Delsarte–Yudin bounds for 44 pure states on ℂP² with the Riesz repulsion 1/r⁴

N = 44 pure states of a system with 3 levels act as classical particles. Unit vectors x and y have the distance r = √(1 − |⟨x,y⟩|²). The energy E sums 1/r⁴ over all 946 pairs, and E₀ is its minimum.

Bounds are rounded outwards (lower ones down, upper ones up). Gaps come from the printed bounds.

With t = |⟨x,y⟩|², a pair has f(t) = 1/(1 − t)². The zonal polynomials of ℂP² are P₁ = (3t − 1)/2, P₂ = (10t² − 8t + 1)/3, P₃ = (35t³ − 45t² + 15t − 1)/4, P₄ = (126t⁴ − 224t³ + 126t² − 24t + 1)/5, P₅ = (462t⁵ − 1050t⁴ + 840t³ − 280t² + 35t − 1)/6, … By the addition theorem, each structure factor S_k = 1 + (1/22) Σ_pairs P_k(t) is a sum of squares. For h = Σ c_k P_k,
E = 968 c₀ − 22 h(1) + Σ_pairs (f − h) + 22 Σ_(k≥1) c_k S_k,
so E₀ ≥ 968 c₀ − 22 h(1) if h ≤ f and c₁, c₂, … ≥ 0.

Where should h touch f? The uniform moments are ⟨t^j⟩ = 1/3, 1/6, 1/10, 1/15, 1/21, … If S₁ to S_m vanished, a particle's 43 partners would have Σ t^j = 44⟨t^j⟩ − 1 = 41/3, 19/3, 17/5, 29/15, 23/21, … up to j = m. Rule m, the Gauss or Radau quadrature for these sums, puts w partners at each root t of a polynomial. As f's derivatives are nonnegative, its Hermite interpolant there is an h ≤ f. Each has c_k ≥ 0, and proves E₀ ≥ 22 Σ w f. The last column is the rule's own 1 + Σ w P_(m+1)(t), which no real configuration can make negative. All entries are calculated from the unrounded t and w.
m | polynomial | t (w) | f(t) | lower bound | S_(m+1)
1 | 129t − 41 | 0.318 (43) | 2.149 | 2032 | −6.6
2 | t(41t − 19) | 0 (13.51), 0.463 (29.49) | 1.000, 3.473 | 2550 | −4.1
3 | 175t² − 122t + 13 | 0.131 (24.54), 0.566 (18.46) | 1.325, 5.306 | 2870.0 | −0.84
4 | t(65t² − 50t + 7) | 0 (4.19), 0.184 (22.55), 0.585 (16.26) | 1.000, 1.502, 5.812 | 2916.7 | 2.0
At m = 5, 35t³ − 15t + 2 has a root outside (0, 1). Rule 4 has S₆ = 2.8, S₇ = −1.3, S₈ = 1.5, S₉ = 1.1, S₁₀ = 1.3.

For an explicit h of degree 4, round the nodes to 0, 0.2, 0.2, 0.6, 0.6 (doubled where h is tangent). Calculated unrounded and shown to 4 decimals, f's divided differences are
order 0: 1, 1.5625, 1.5625, 6.25, 6.25
order 1: 2.8125, 3.9063, 11.7188, 31.25
order 2: 5.4688, 19.5313, 48.8281
order 3: 23.4375, 73.2422
order 4: 83.0078
h = 1 + 2.8125t + 5.4688t(t − 0.2) + 23.4375t(t − 0.2)² + 83.0078t(t − 0.2)²(t − 0.6)
= 1 + 0.6641t + 19.3359t² − 59.5703t³ + 83.0078t⁴
= 4.0208 + 12.2247 P₁ + 14.841 P₂ + 10.057 P₃ + 3.294 P₄.
Here f − h = t(t − 0.2)²(t − 0.6)² f⁽⁵⁾(ξ)/120 ≥ 0, h(1) = 44.4375 and E₀ ≥ 2914.

Rule 4 violates S₇ ≥ 0. Linear programs go further, with h ≤ f proved in interval arithmetic.
degree | k > 4 held at S_k ≈ 0 | nearest shells t (w) with w ≥ 0.01, uncertified | lower bound | next S_k ≤ −0.002 (k ≤ 18) | seconds
7 | 7 | 0.047 (8.47), 0.212 (18.74), 0.589 (15.79) | 2921.9 | – | 0.05

The best of 1000 numerical descents has, numerically, 18 kinds of site, with t from 0.005 to 0.644. Its verified energy gives 2921.9 ≤ E₀ ≤ 2944.0. Relative to the upper bound, the gap is 31% at degree 1, 13% at 2, 2.5% at 3, 0.93% at 4 and 0.75% at 7.

Of the remaining gap of 22.1, Σ (f − h) supplies 61.6% (all shares are uncertified, and from unrounded values). Here the trial's pairs are assigned to the relaxed optimum's nearest shell in t:
r | partners, relaxed | partners, trial | share of gap
0.641 | 15.8 | 15.82 | 44.6%
0.887 | 18.7 | 16.05 | 14.4%
0.976 | 8.47 | 11.14 | 2.6%
The S_k supply 38.4%. Forbidding P_k at degree 7 adds the last column to the relative gap. A 0 means zero within the solvers' tolerance.
k | c_k | relaxed S_k | trial S_k | share of gap | loss
1 | 11.9 | 0 | 5.7×10⁻⁵ | 0.1% | 61%
2 | 14.2 | 0 | 0.0010 | 1.4% | 27%
3 | 9.37 | 0 | 0.0045 | 4.2% | 12%
4 | 2.98 | 0 | 0.063 | 18.8% | 1.3%
5 | 0 | 2.2 | 2.4 | 0% | 0
6 | 0 | 2.0 | 1.3 | 0% | 0
7 | 0.251 | 0 | 0.56 | 13.9% | 0.18%

No slack term can exceed the gap, so a ground state has every r ≥ 0.38 (by interval bounds on the last f − h; the trial's least is 0.596) and S₁ ≤ 22.1/(22c₁) ≤ 0.085.